A ground-state bootstrap for a spin-½ chain with XZ and X terms

Each site n ∈ ℤ has a spin ½, with Pauli matrices Xₙ, Yₙ, Zₙ, and

H = Σₙ [−XₙZₙ₊₁ + 2 Xₙ].

Without a trial state, bound ⟨Xₙ⟩ and the energy per site, e, in every translation-invariant ground state.

Bounds are rounded outwards (lower ones down, upper ones up). Widths and percentages come from the printed bounds.

A ground state is stationary and no local operator A can lower its energy, so ⟨[H, A]⟩ = 0 and ⟨A†[H, A]⟩ ≥ 0. Here

[H, Xₙ] = 2i(−Xₙ₋₁Yₙ),
[H, Yₙ] = 2i(2Zₙ + Xₙ₋₁Xₙ − ZₙZₙ₊₁),
[H, Zₙ] = 2i(−2Yₙ + YₙZₙ₊₁).

A semidefinite program over locally translation-invariant density matrices on three spins gives only ⟨Xₙ⟩ ≥ −1. Each line adds one equation, or the real part of one inequality, rescaled and with its strings translated to the origin. It was picked for its gain and brevity, from up to 12 violated ones tried at that step. Its value at the previous optimum and the program's new bound follow. Any last steps that gained almost nothing are left out.
- A = Y₁X₂: ⟨2Z₁X₂ + X₁X₂X₃⟩ = 0 (was −1.00), and now ⟨Xₙ⟩ ≥ −0.9187.

Starting afresh from ⟨Xₙ⟩ ≤ 1:
- A = Y₁Y₂ − 2iZ₁Y₂ − Z₁Z₂: ⟨16X₁ − 2Z₁ + 8X₁X₂ − 4X₁Z₂ − X₁Z₃ − 2X₁X₂Z₃⟩ ≤ −8 (was 24.00), and now ⟨Xₙ⟩ ≤ 0.024.
- A = Z₁ − 2iY₁X₂ − 2Z₁X₂: ⟨10X₁ − 8X₁X₂ − 5X₁Z₂⟩ ≤ −16 (was 6.37), and now ⟨Xₙ⟩ ≤ −0.796.
- A = Y₁X₂ − iZ₁X₂: ⟨4X₁ − X₁Z₂⟩ ≤ −4 (was −3.68), and now ⟨Xₙ⟩ ≤ −0.893.
- A = X₁Y₂: ⟨X₁ + 2X₁Z₂ − X₁Y₂Y₃ − X₁Z₂Z₃⟩ = 0 (was 0.15), and now ⟨Xₙ⟩ ≤ −0.903.

Starting afresh from e ≤ 2.217:
- A = 2Y₁Y₂ − iY₁Z₂ − iZ₁Y₂: ⟨16X₁ − 2Z₁ + 8X₁X₂ − 6X₁Z₂ − X₁Z₃ − 2X₁X₂Z₃ − 2X₁Z₂X₃⟩ ≤ −8 (was 26.13), and now e ≤ 0.032.
- A = Y₁ − Y₁X₂ + 2iZ₁X₂: ⟨4X₁ − 4X₁X₂ − 3X₁Z₂ + 2X₁Z₂X₃⟩ ≤ −8 (was 4.30), and now e ≤ −1.982.
- A = Y₁X₂ − iZ₁X₂: ⟨4X₁ − X₁Z₂⟩ ≤ −4 (was −3.47), and now e ≤ −1.999.

The state may be averaged over complex conjugation and over the Pauli strings that commute with H, which settles many equations. With the remaining ones that fit the window (for single strings A within it), and the inequalities of all A on k adjacent spins, the bounds are as follows. Where a smaller program happened to certify slightly more, the tables keep its bound. Widths are those of e, relative to the estimate |e| ≈ 2.21577 from the trial state below.

spins | k | equations | ⟨Xₙ⟩ | e | width / |e| | time
3 | 2 | 7 | −0.9187 to −0.9161 | −2.21583 to −2.2069 | 0.40% | 0.09 s
4 | 3 | 28 | −0.91772 to −0.91759 | −2.21583 to −2.21576 | 0.0032% | 0.6 s
5 | 3 | 121 | −0.91772 to −0.91770 | −2.21578 to −2.21576 | 0.00090% | 2 s

A matrix-product state of bond dimension 8 has ⟨Xₙ⟩ = −0.9177 and proves e ≤ −2.21577. On five spins:

conditions | ⟨Xₙ⟩
equations only | −0.91772 to 0.918
equations, k = 1 | −0.91772 to −0.905
equations, k = 2 | −0.91772 to −0.91751
equations, k = 3 | −0.91772 to −0.91770
e ≤ −2.21577 only | −0.9185 to −0.9169
equations, k = 3, e ≤ −2.21577 | −0.91772 to −0.91770

Without a trial state, the best bounds are −0.91772 ≤ ⟨Xₙ⟩ ≤ −0.91770 and −2.21578 ≤ e ≤ −2.21576. They come from the first table's row for five spins. The programs' certificates are not printed.